Charge transfer with four strictly correlated electrons on 7 sites of a face-centred cubic lattice

A finite lattice model has four electrons, at most one per site. With coordinates in units of 1/√2, the sites are A (1,4,0), B (1,1,1), C (0,2,1), D (1,3,1), E (1,0,2), F (2,1,2), G (2,2,3). The Coulomb pair energy 100/r is rounded to w = 100, 71, 58, 50, 45, 38, 32 at squared distances r² = 1, 2, 3, 4, 5, 7, 10. For 0 ≤ x ≤ 0.8 the mean occupations are ρ = A 0.4, B 1 − x, C 0.2 + x, D 0.1 + x, E 0.6, F 0.7, G 1 − x. A plan is a mixture of configurations (lists of occupied sites) with these means, and V(x) is the least mean repulsion of any plan.

The pair energies are
   B   C   D   E   F   G
A 45  58 100  32  38  38
B    100  71 100 100  58
C        100  58  58  50
D             45  58  58
E                100  58
F                    100

Lower bounds. For a potential u on the sites, let c be the least of repulsion minus summed u over the 35 configurations. Averaging over a plan gives V(x) ≥ c + Σ u_i ρ_i(x), a line of slope u_C + u_D − u_B − u_G. Each u below is optimal at the stated x, and a configuration that attains c is in brackets.
1. At x = 0, u = (0, 179, 87, 59, 137, 185, 101) has c = 415 − 501 = −86 (ABEF) and Σuρ = 515 − 134x, so V ≥ 429 − 134x.
2. At x = 0.8, u = (24, 99, 99, 112, 31, 50, 0) has c = 399 − 272 = 127 (ABCF) and Σuρ = 193.2 + 112x, so V ≥ 320.2 + 112x.
3. Lines 1 and 2 cross at x ≈ 0.44, where u = (0, 124, 96, 75, 69, 124, 67) has c = 399 − 344 = 55 (ABCF) and Σuρ = 345.9 − 20x, so V ≥ 400.9 − 20x.
4. Lines 1 and 3 cross at x ≈ 0.25, where u = (0, 158, 87, 59, 116, 164, 80) has c = 415 − 438 = −23 (ABEF) and Σuρ = 445.7 − 92x, so V ≥ 422.7 − 92x.
5. Lines 2 and 3 cross at x ≈ 0.61, where u = (0, 83, 62, 75, 28, 76, 26) has c = 399 − 221 = 178 (ABCF) and Σuρ = 198.9 + 28x, so V ≥ 376.9 + 28x.
6. Lines 3 and 4 cross at x ≈ 0.30, where u = (0, 124, 87, 66, 69, 124, 67) has c = 399 − 335 = 64 (ABCF) and Σuρ = 343.2 − 38x, so V ≥ 407.2 − 38x.
7. Lines 2 and 5 cross at x ≈ 0.68, where u = (0, 62, 62, 75, 7, 55, 5) has c = 399 − 179 = 220 (ABCF) and Σuρ = 129.6 + 70x, so V ≥ 349.6 + 70x.
8. Lines 4 and 6 cross at x ≈ 0.29, where u = (0, 151, 87, 66, 109, 164, 80) has c = 379 − 395 = −16 (ABFG) and Σuρ = 435.2 − 78x, so V ≥ 419.2 − 78x.

Upper bounds. At both ends, and wherever the highest line changes, a plan attains it:
x = 0: 0.3 BEFG + 0.2 ABEG + 0.2 ABFG + 0.2 BCFG + 0.1 BDEG costs 0.3·516 + 0.2·331 + 0.2·379 + 0.2·466 + 0.1·390 = 429.
Lines 1 and 4, x = 6.3/42 = 0.15: 0.25 BDEG + 0.2 ABFG + 0.2 BCFG + 0.15 ABEF + 0.15 CEFG + 0.05 ABEG costs 0.25·390 + 0.2·379 + 0.2·466 + 0.15·415 + 0.15·424 + 0.05·331 = 408.9.
Lines 4 and 8, x = 3.5/14 = 0.25: 0.3 BDEG + 0.2 ABFG + 0.2 ACEF + 0.2 BCFG + 0.05 BDEF + 0.05 CEFG costs 0.3·390 + 0.2·379 + 0.2·344 + 0.2·466 + 0.05·474 + 0.05·424 = 399.7.
Lines 8 and 6, x = 12/40 = 0.3: 0.3 ACEF + 0.3 BDEG + 0.2 BCFG + 0.1 ABFG + 0.1 BDFG costs 0.3·344 + 0.3·390 + 0.2·466 + 0.1·379 + 0.1·445 = 395.8.
Lines 6 and 3, x = 6.3/18 = 0.35: 0.3 ACEF + 0.3 BDEG + 0.15 BCFG + 0.15 BDFG + 0.05 ABCF + 0.05 ACFG costs 0.3·344 + 0.3·390 + 0.15·466 + 0.15·445 + 0.05·399 + 0.05·342 = 393.9.
Lines 3 and 5, x = 24/48 = 0.5: 0.3 BDEG + 0.3 CDEF + 0.2 ABCF + 0.2 ACFG costs 0.3·390 + 0.3·419 + 0.2·399 + 0.2·342 = 390.9.
Lines 5 and 7, x = 27.3/42 = 0.65: 0.5 CDEF + 0.2 ABCG + 0.15 ABDF + 0.1 CDEG + 0.05 ACFG costs 0.5·419 + 0.2·349 + 0.15·412 + 0.1·369 + 0.05·342 = 395.1.
Lines 7 and 2, x = 29.4/42 = 0.7: 0.5 CDEF + 0.2 ABCG + 0.1 ABDF + 0.1 ACDF + 0.1 CDEG costs 0.5·419 + 0.2·349 + 0.1·412 + 0.1·412 + 0.1·369 = 398.6.
x = 0.8: 0.5 CDEF + 0.2 ACDF + 0.1 ABCG + 0.1 ACDE + 0.1 BCDG costs 0.5·419 + 0.2·412 + 0.1·349 + 0.1·393 + 0.1·437 = 409.8.
Mixing neighbouring plans attains it in between, so V is exact throughout. Its greatest sag below its end-to-end chord is 26.7, and relative to that the largest gap was 84% with 2 lines, 20% with 3 or 4, 3.9% with 5 or 6 and 1.9% with 7.

At a kink two potentials are optimal, so their difference stops a combination of counts n from fluctuating:
x | slope | in every optimal plan
0.15 | −134 → −92 | n(ACD) = 1
0.25 | −92 → −78 | n(D) − n(BE) = −1
0.3 | −78 → −38 | 40n(EF) + 27n(B) + 13n(G) = 80, and also n(BEF) = 2
0.35 | −38 → −20 | n(CD) = 1
0.5 | −20 → 28 | 41n(AD) + 7n(C) − 7n(F) = 41, and also n(AD) = 1
0.65 | 28 → 70 | n(ACD) = 2
0.7 | 70 → 112 | 42n(FG) + 13n(AE) = 55
For any bias b between −20 and 28, V(x) − bx is least at x = 0.5.